Interstitial ordering on the honeycomb lattice, with a hard core, V₂, V₄ and V₅

The infinite honeycomb lattice consists of the integer points (x, y) with x − y not divisible by 3, with metric R² = x² + xy + y². Each site has an occupation n = 0 or 1, and H = Σ V nᵢnⱼ, counting each pair once, with couplings labelled by symmetry class. No two particles may form a pair of class 1. The particles model guest atoms in one gallery of prismatic sites, ignoring any lower symmetry of the host.

class | R² | example | pairs per site
1 | 1 | (1,0) to (0,1) | 3/2
2 | 3 | (2,0) to (0,1) | 3
4 | 7 | (−2,0) to (0,1) | 3
5 | 9 | (−2,0) to (1,0) | 3

Bound the least energy per site E₀ at each filling θ from 0 to close packing, for (V₂, V₄, V₅) = (4, 2, −1), (10, −5, −6), (10, 3, 2) and (3, 1, 1).

With spatial averages θ = ⟨n⟩ and P = ⟨nᵢnⱼ⟩, the energy per site is E = 3V₂P₂ + 3V₄P₄ + 3V₅P₅. An inequality that holds in every state of a small cluster can be averaged over all the cluster's symmetry images. That makes it a linear constraint on these moments in any configuration, periodic or not. Below, a, b, c, … are the values on a cluster's sites, in order, and brackets give the classes of their pairs. Coexisting domains of two structures attain the chord between their points (θ, E). Kanamori's method proves a chord to be E₀ by writing E minus the chord as a sum of nonnegative terms.

For (4, 2, −1), E = 12P₂ + 6P₄ − 3P₅. A search of periodic cells suggests these structures, with moments (θ, P₂, P₄, P₅):
I: the empty lattice; (0, 0, 0, 0); E = 0
II: particles only at (1,0), with periods (3,0), (0,3) (6-site √3×√3 cell); (1/6, 0, 0, 1/6); E = −1/2
III: particles only at (0,1), (2,1), with periods (2,2), (−2,4) (8-site 2×2 cell); (1/4, 0, 0, 0); E = 0
IV: particles only at (2,0), (0,1), with periods (3,0), (0,3) (6-site √3×√3 cell); (1/3, 1/6, 0, 1/3); E = 1
V: particles only where x − y ≡ 1 mod 3 (2-site cell); (1/2, 1/2, 0, 1/2); E = 9/2

On the pair a (−2,0), b (1,0) [in class 5], L₁ = ⟨b(1−a)⟩ = θ − P₅ ≥ 0.
Chord I–II is exact, as E + 3θ = 3L₁ + 12P₂ + 6P₄ ≥ 0.
On the 7-site cluster a (1,0), b (2,0), c (−1,1), d (0,1), e (2,1), f (0,2), g (1,2) [ab, ad, be, cd, df, eg, fg excluded; ac, ae, af, bd, bg, cf, dg, ef in class 2; ag, bf, de in a further class 3, with R² = 4; bc, cg in 4; ce in 5], the integer N = a+b+2c+2d−e+f+g has ⟨N⟩ = 7θ and ⟨N²⟩ = 13θ + 16P₂ + 8P₄ − 4P₅, so (N−1)(N−2) ≥ 0 gives L₂ = 1 − 4θ + 8P₂ + 4P₄ − 2P₅ ≥ 0.
Chord II–III is exact, as E − (6θ − 3/2) = (3/2)L₂ ≥ 0.
On a (1,0), b (2,0), c (−1,1), d (0,1), e (2,1), f (0,2) [ab, ad, be, cd, df excluded; ac, af, bd, cf in 2; bf, de in 3; bc in 4; ce in 5], L₃ = ⟨e(1−c)(1−d) + bcf + acf + (1−a)(1−b)(1−c)(1−d)(1−f)⟩ = 1 − 4θ + 4P₂ + P₄ − P₅ ≥ 0.
Chord III–IV is exact, as E − (12θ − 3) = 3L₃ + 3P₄ ≥ 0.
On the parallelogram a (1,0), b (2,0), c (−1,1), d (0,1) [ab, ad, cd excluded; ac, bd in 2; bc in 4], N = a+b+c+d has ⟨N⟩ = 4θ and ⟨N²⟩ = 4θ + 4P₂ + 2P₄, so (N−1)(N−2) ≥ 0 gives L₄ = 1 − 4θ + 2P₂ + P₄ ≥ 0.
Chord IV–V is exact, as E − (21θ − 6) = 3L₁ + 6L₄ ≥ 0.
On (1,0), (0,1) [excluded], L₅ = ⟨(1−a)(1−b)⟩ = 1 − 2θ ≥ 0.
Also 1/2 − θ = (1/2)L₅, so V is close-packed.

So at chemical potential μ the ground state has θ = 1/6 for −3 < μ < 6, θ = 1/4 for 6 < μ < 12 and θ = 1/3 for 12 < μ < 21. A linear program at fixed θ also bounds E₀, starting from the range that the one-site moment leaves each term alone (Fréchet's inequalities). The table gives its bound at the θ of II, III, IV and V as larger clusters are admitted, and the worst gap there, relative to |E| = 9/2 of V.

θ | 1/6 | 1/4 | 1/3 | 1/2 | gap
each term alone (Fréchet) | −1/2 | −3/4 | −1 | −3/2 | 133%
plus L on ≤ 2 sites | −1/2 | −3/4 | −1 | −3/2 | 133%
plus L on ≤ 4 sites | −1/2 | −3/4 | 1 | 9/2 | 17%
plus L on ≤ 6 sites | −1/2 | 0 | 1 | 9/2 | 0
plus L on ≤ 7 sites | −1/2 | 0 | 1 | 9/2 | 0

For (10, −5, −6), E = 30P₂ − 15P₄ − 18P₅. The candidates are:
I: θ = 0, E = 0
II: θ = 1/6, E = −3
VI: particles only where 4x − y ≡ 1, 11 mod 12 (8-site cell); (1/4, 0, 1/12, 1/12); E = −11/4
VII: particles only at (0,−1), (2,0), (0,1), (1,3), with periods (3,−3), (3,3) (12-site cell); (1/3, 1/9, 1/6, 1/9); E = −7/6
VIII: particles only where 4x − y ≡ 1, 8, 11, 14, 20 mod 21 (14-site √7×√7 cell); (5/14, 1/7, 1/7, 1/7); E = −3/7
V: θ = 1/2, E = 6

On a (1,0), b (0,1), c (3,1), d (0,2) [ab, bd excluded; ad in 2; ac, cd in 4; bc in 5], N = a+b−c+d has ⟨N⟩ = 2θ and ⟨N²⟩ = 4θ + 2P₂ − 4P₄ − 2P₅, so N(N−1) ≥ 0 gives L₆ = θ + P₂ − 2P₄ − P₅ ≥ 0.
Chord I–II is exact, as E + 18θ = (21/2)L₁ + (15/2)L₆ + (45/2)P₂ ≥ 0.
On a (1,0), b (2,0), c (−1,1), d (0,1), e (2,1), f (0,2), g (1,2), add these lines, whose means follow the arrows:
  2e − (a + b + c + d + f + g) → −4θ
  ac + af + bd + bg + cf + dg → 6P₂
  bc + cg → 2P₄
  −2ce → −2P₅
  ag + bf − 2de → 0, in class 3
Over 31 allowed states the least sum is −1, so L₇ = 1 − 4θ + 6P₂ + 2P₄ − 2P₅ ≥ 0.
On a (0,−1), b (1,−1), c (−1,0), d (1,0), e (2,0), f (−1,1), g (0,1), k (0,2), add:
  2(a + c) − (b + d + f + g) → 0
  3(dk + eg) + af + bc + bg + df − 2(ad + cg) → 6P₂
  −3(ae + ck) → −6P₄
  −3(ak + ce) → −6P₅
  3ek + bf − 2(ag + cd) → 0, in class 3
Over 52 allowed states the least sum is −1, so L₈ = 1 + 6P₂ − 6P₄ − 6P₅ ≥ 0.
Chord II–VI is exact, as E − (3θ − 7/2) = (3/4)L₇ + (11/4)L₈ + 9P₂ ≥ 0.
On the sites of L₈, add:
  2(a + c) − 2(b + e + f + k) − 3(d + g) → −10θ
  4(dk + eg) + 2(bg + df) + be + fk − 2(ad + cg) → 10P₂
  bk + ef − 2(ae + ck) → −2P₄
  −2(ak + ce) → −4P₅
  3ek + bf − 2(ag + cd) → 0, in class 3
Over 52 allowed states the least sum is −3, so L₉ = 3 − 10θ + 10P₂ − 2P₄ − 4P₅ ≥ 0.
Chord VI–VII is exact, as E − (19θ − 15/2) = L₆ + (3/2)L₈ + 2L₉ ≥ 0.
On a (1,0), b (2,0), c (0,1), d (2,1), e (3,1), f (0,2) [ab, ac, bd, cf, de excluded; af, bc, df in 2; ae, ef in 4; ce in 5], L₁₀ = ⟨af(1−d)(1−e) + e(1−a)(1−c)(1−f) + d(1−a)(1−c)(1−f) + (1−a)(1−b)(1−c)(1−d)⟩ = 1 − 2θ + P₂ − 2P₄ − P₅ ≥ 0.
On the sites of L₈, add:
  −(d + g) → −2θ
  dk + eg → 2P₂
  −(ae + ck) → −2P₄
  −(ak + ce) → −2P₅
  ek − bf → 0, in class 3
Over 52 allowed states the least sum is −1, so L₁₁ = 1 − 2θ + 2P₂ − 2P₄ − 2P₅ ≥ 0.
Chord VII–VIII is exact, as E − (31θ − 23/2) = 2L₉ + L₁₀ + (9/2)L₁₁ ≥ 0.
Chord VIII–V is exact, as E − (45θ − 33/2) = 6L₄ + 3L₁₀ + (15/2)L₁₁ ≥ 0.
So θ = 1/6 for −18 < μ < 3, θ = 1/4 for 3 < μ < 19, θ = 1/3 for 19 < μ < 31 and θ = 5/14 for 31 < μ < 45. At θ = 1/2 the linear program's bound, with Fréchet's inequalities always kept, drops from 6 to 4 without L₄ and 5 without L₁₀. No other single L matters there.

For (10, 3, 2), E = 30P₂ + 9P₄ + 6P₅. The candidates are:
I: θ = 0, E = 0
III: θ = 1/4, E = 0
IX: particles only at (0,−1), (5,0), (0,1), (2,1), (1,3), (1,5), with periods (3,3), (−3,6) (18-site 3×3 cell); (1/3, 1/9, 1/9, 0); E = 13/3
X: particles only where 2x − 5y ≡ 1, 2, 5, 13, 16, 17 mod 24 (16-site cell); (3/8, 1/6, 1/6, 1/12); E = 7
XI: particles only where 7x − y ≡ 1, 4, 10, 14, 16, 20, 26, 29, 31, 35, 40, 44 mod 45 (30-site cell); (2/5, 2/9, 7/45, 1/9); E = 131/15
XII: particles only at (0,−4), (1,−3), (−1,−2), (2,−2), (0,−1), (−2,0), (2,0), (7,0), (−4,1), (0,1), (3,1), (5,1), (−2,2), (1,2), (6,2), (−1,3), (2,3), (4,3), (0,4), (1,5), (3,5), (4,6), (0,7), (2,7), with periods (−4,8), (9,3) (56-site cell); (3/7, 25/84, 5/42, 11/56); E = 313/28
V: θ = 1/2, E = 18

Chord I–III is exact, as E = 30P₂ + 9P₄ + 6P₅ ≥ 0.
On the centred triangle a (1,−1), b (1,0), c (2,0), d (0,1) [ab, bc, bd excluded; ac, ad, cd in 2], N = a+b+c+d has ⟨N⟩ = 4θ and ⟨N²⟩ = 4θ + 6P₂, so (N−1)(N−2) ≥ 0 gives L₁₂ = 1 − 4θ + 3P₂ ≥ 0.
Chord III–IX is exact, as E − (52θ − 13) = 9L₄ + 4L₁₂ + 6P₅ ≥ 0.
On a (0,−1), b (1,−1), c (3,−1), d (−1,0), e (1,0), f (2,0), g (0,1), k (0,2), add:
  3d − a − 2(b + e + g + k) − 4(c + f) → −14θ
  3fg + 2(bf + ce + ek) − ae − 3dg → 5P₂
  2cg + af − 2dk → P₄
  2(ac + ck) − df → 3P₅
  2(bc + fk) − ag − 3de → 0, in class 3
Over 57 allowed states the least sum is −4, so L₁₃ = 4 − 14θ + 5P₂ + P₄ + 3P₅ ≥ 0.
Chord IX–X is exact, as E − (64θ − 17) = 7L₄ + 2L₁₂ + 2L₁₃ ≥ 0.
Chord X–XI is exact, as E − ((208/3)θ − 19) = (26/3)L₄ + L₁₀ + (7/3)L₁₃ ≥ 0.
On a (4,−3), b (2,−2), c (3,−2), d (0,−1), e (1,−1), f (3,−1), g (−2,0), k (−1,0), l (2,0), m (−1,1), o (0,1), p (2,1), r (0,2), s (1,2), t (1,3), add:
  −2(a + g + t) − 6(e + l + o) − 8(c + k + s) − 13(b + d + f + m + p + r) → −126θ
  14(bf + dm + pr) + 3(ce + cl + ek + ko + ls + os) − 8(el + eo + lo) → 36P₂
  −6(bk + cd + cp + fs + kr + ms) → −36P₄
  6(co + es + kl) − 3(bm + bp + df + dr + fr + mp) → 0, in class 5
  2(ad + ap + bg + br + dp + fm + ft + gr + mt) − 6(ck + cs + ks) → 0, in a further class 6, with R² = 12
Over 1,656 allowed states the least sum is −48, so L₁₄ = 8 − 21θ + 6P₂ − 6P₄ ≥ 0.
On a cluster of 16 sites, optimized weights (not listed), checked on all 2,926 allowed states, give L₁₅ = 20 − 68θ + 15P₂ + 15P₄ + 15P₅ ≥ 0.
Chord XI–XII is not proved: E − ((1027/12)θ − 3683/144) = (781/96)L₄ + (83/32)L₁₀ + (61/144)L₁₄ + (55/96)L₁₅ ≥ 0 falls 11/144 short, at moments (5/12, 19/72, 5/36, 11/72) for which no structure was found.
On (−1,0), (2,0), (0,1) [ac, bc in 2; ab in 5], (a+b−c)(a+b−c−1) ≥ 0 gives L₁₆ = θ − 2P₂ + P₅ ≥ 0.
Chord XII–V is not proved: E − ((191/2)θ − 661/22) = (775/44)L₄ + (287/44)L₁₀ + (13/44)L₁₅ + (89/11)L₁₆ ≥ 0 falls 13/44 short, at moments (5/11, 4/11, 1/11, 3/11) for which no structure was found.
So θ = 1/4 for 0 < μ < 52, θ = 1/3 for 52 < μ < 64 and θ = 3/8 for 64 < μ < 208/3. This leaves out the structures next to an unproved chord. At θ = 1/2 the linear program's bound drops from 18 to 84/5 without L₄ and 173/10 without L₁₆. No other single L matters there.

For (3, 1, 1), E = 9P₂ + 3P₄ + 3P₅. The candidates are:
I: θ = 0, E = 0
III: θ = 1/4, E = 0
IX: θ = 1/3, E = 4/3
XI: θ = 2/5, E = 14/5
XII: θ = 3/7, E = 29/8
V: θ = 1/2, E = 6

Chord I–III is exact, as E = 9P₂ + 3P₄ + 3P₅ ≥ 0.
Chord III–IX is exact, as E − (16θ − 4) = 3L₄ + L₁₂ + 3P₅ ≥ 0.
Chord IX–XI is exact, as E − (22θ − 6) = 2L₄ + L₁₃ ≥ 0.
Chord XI–XII is not proved: E − ((231/8)θ − 281/32) = (117/64)L₄ + (33/64)L₁₀ + (7/32)L₁₄ + (15/64)L₁₅ ≥ 0 falls 1/32 short, at moments (5/12, 19/72, 5/36, 11/72) for which no structure was found.
Chord XII–V is not proved: E − ((133/4)θ − 43/4) = (47/8)L₄ + (19/8)L₁₀ + (1/8)L₁₅ + (7/2)L₁₆ ≥ 0 falls 1/8 short, at moments (5/11, 4/11, 1/11, 3/11) for which no structure was found.
So θ = 1/4 for 0 < μ < 16 and θ = 1/3 for 16 < μ < 22. This leaves out the structures next to an unproved chord. At θ = 1/2 the linear program's bound drops from 6 to 28/5 without L₄ and 57/10 without L₁₆. No other single L matters there.

The searches whose results were kept took 3 s.